Lowest level of a polyomino of 19 squares with repulsive and attractive walls

· · A B · C D · ·
· E F G H I J K L
M N O P Q · · · ·
· R · S · · · · ·

In the union of these 19 unit squares, a particle has the energy ∫|∇ψ|² + ∮αψ², so that ∂ψ/∂n + αψ = 0 on the boundary. Here α = −1 along the top of H; and α = 3 on every other wall. Bound the lowest eigenvalue λ, in the continuum, and decide its sign. Also bound s = ∫ψ² over the wall with α = −1, for the normalized ground state.

Bounds are rounded outwards (lower ones down, upper ones up). Gaps and the bounds on s come from the printed numbers.

A constant ψ gives λ ≤ (3×29 − 1×1)/19 = 86/19. Along a straight run of squares, the energy per unit probability is at least the lowest level of an interval with the same length and end coefficients.

direction | runs | length | α at the ends | level ≥
along x | AB, CD | 2 | 3, 3 | 1.421
along x | EFGHIJKL | 8 | 3, 3 | 0.131
along x | MNOPQ | 5 | 3, 3 | 0.308
along x | R, S | 1 | 3, 3 | 3.906
along y | AFO, ENR | 3 | 3, 3 | 0.741
along y | BGPS | 4 | 3, 3 | 0.455
along y | CI, DJ | 2 | 3, 3 | 1.421
along y | HQ | 2 | −1, 3 | −0.961
along y | K, L, M | 1 | 3, 3 | 3.906

No square's two runs are cheaper than H's, so slicing gives λ ≥ −0.83.

From above, try a piecewise bilinear ψ with these corner values:

 ·  ·  1  5  1  0  2  0  ·  ·
 ·  1  7 16 14  8  4  1  0  0
 0  3 12 18 16  6  1  1  0  0
 0  2  4  6  6  1  ·  ·  ·  ·
 ·  0  0  0  0  ·  ·  ·  ·  ·

Summed over A to S, ∫|∇ψ|² = (712 + 922 + 192 + 52 + 420 + 420 + 48 + 400 + 160 + 36 + 6 + 0 + 40 + 352 + 712 + 736 + 700 + 64 + 216)/6 = 3094/3 and ∫ψ² = (2242 + 3376 + 528 + 136 + 1398 + 6528 + 9240 + 4552 + 892 + 126 + 12 + 0 + 76 + 1156 + 3952 + 5128 + 2236 + 112 + 432)/36 = 21061/18. The integral of ψ² is 124 where α = −1 and 788/3 where α = 3. So λ ≤ 30516/21061 ≤ 1.449.

Hersch's method gives each shared edge its own number p, and adds p∫ψ² over that edge to the energy on one side and −p∫ψ² on the other, which changes nothing in total. Each square then separates into intervals with these Robin coefficients at their ends (α at walls), and λ is at least the lowest square's level. The table gives each interval's two coefficients and its ground state, with rounded constants and coordinates measured within the square, and adds up the exact levels, each rounded down.

square | x ends: ground state | y ends: ground state | level ≥
A | (3, −0.6): sin(0.574x + 0.19) | (−0.5, 3): sin(0.732(1−y) + 0.24) | 0.330 + 0.536 = 0.866
B | (0.6, 3): sin(1.49(1−x) + 0.46) | (−1.3, 3): sinh(1.20(1−y) + 0.43) | 2.225 − 1.449 = 0.776
C | (3, 1): sin(1.63x + 0.50) | (−1.4, 3): sinh(1.33(1−y) + 0.47) | 2.642 − 1.758 = 0.884
D | (−1, 3): sinh(0.781(1−x) + 0.27) | (0, 3): cos(1.19y) | −0.610 + 1.421 = 0.811
E | (3, −1): sinh(0.781x + 0.27) | (0.1, 3): sin(1.25(1−y) + 0.40) | −0.610 + 1.573 = 0.963
F | (1, −0.4): sin(0.408x + 0.39) | (0.2, 0.5): cos(0.802y − 0.24) | 0.166 + 0.643 = 0.809
G | (0.4, −0.8): cosh(0.908x + 0.47) | (0.6, 1.3): cos(1.25y − 0.45) | −0.825 + 1.566 = 0.741
H | (0.8, 1.4): cos(1.34x − 0.54) | (0.8, −1): cosh(1.03y + 1.0) | 1.804 − 1.067 = 0.737
I | (−1.4, 0.9): cosh(1.44(1−x) + 0.74) | (3, 1.4): sin(1.73y + 0.52) | −2.065 + 2.988 = 0.923
J | (−0.9, 1.7): sinh(0.762(1−x) + 0.48) | (3, 0): cos(1.19(1−y)) | −0.581 + 1.421 = 0.840
K | (−1.7, 1.8): sinh(1.70(1−x) + 1.8) | (3, 3): sin(1.98y + 0.58) | −2.879 + 3.906 = 1.027
L | (−1.8, 3): sinh(1.77(1−x) + 0.68) | (3, 3): sin(1.98y + 0.58) | −3.146 + 3.906 = 0.760
M | (3, −1.8): sinh(1.77x + 0.68) | (3, 3): sin(1.98y + 0.58) | −3.146 + 3.906 = 0.760
N | (1.8, −0.7): sinh(0.343x + 0.19) | (1.8, −0.1): sin(0.973y + 0.50) | −0.118 + 0.946 = 0.828
O | (0.7, −0.6): sinh(0.557x + 1.1) | (3, −0.2): sin(1.05y + 0.34) | −0.310 + 1.094 = 0.784
P | (0.6, 0.2): cos(0.848x − 0.62) | (1.8, −0.6): sin(0.293y + 0.16) | 0.718 + 0.085 = 0.803
Q | (−0.2, 3): sin(1.05(1−x) + 0.34) | (3, −0.8): sinh(0.340y + 0.11) | 1.094 − 0.116 = 0.978
R | (3, 3): sin(1.98x + 0.58) | (3, −1.8): sinh(1.77y + 0.68) | 3.906 − 3.146 = 0.760
S | (3, 3): sin(1.98x + 0.58) | (3, −1.8): sinh(1.77y + 0.68) | 3.906 − 3.146 = 0.760

Hence λ ≥ 0.737, set by H. Subdividing tightens this. Each row below uses the optimal p on its grid for the lower bound, and Rayleigh–Ritz with piecewise biquadratic functions for the upper one. The best trial state's kinetic energy is 1.18. Graded parts grow as 1:3:5:… from both ends.

parts per side | numbers p | functions | lower | upper | gap/kinetic energy | time
1 | 23 | 107 | 0.789 | 1.097 | 26% | 10 ms
2 equal | 122 | 365 | 0.898 | 1.056 | 13% | 30 ms
4 graded | 548 | 1337 | 0.986 | 1.028 | 3.6% | 70 ms
8 graded | 2312 | 5105 | 1.011 | 1.023 | 1.0% | 0.3 s
16 graded | 9488 | 19937 | 1.0188 | 1.0217 | 0.25% | 1.3 s

The attraction is too weak to pull λ below zero, which the printed certificate is the first to prove.

If α = −1 is changed to β, the old ground state shows that the new level is at most 1.0217 + (β + 1)s.

β | lower | upper | hence
−1.5 | 0.580 | 0.592 | s ≤ 0.884
−1.1 | 0.9568 | 0.9627 | s ≤ 0.649
−0.9 | 1.0674 | 1.0717 | s ≥ 0.457
−0.5 | 1.2029 | 1.2053 | s ≥ 0.362

The best biquadratic trial state has s = 0.542.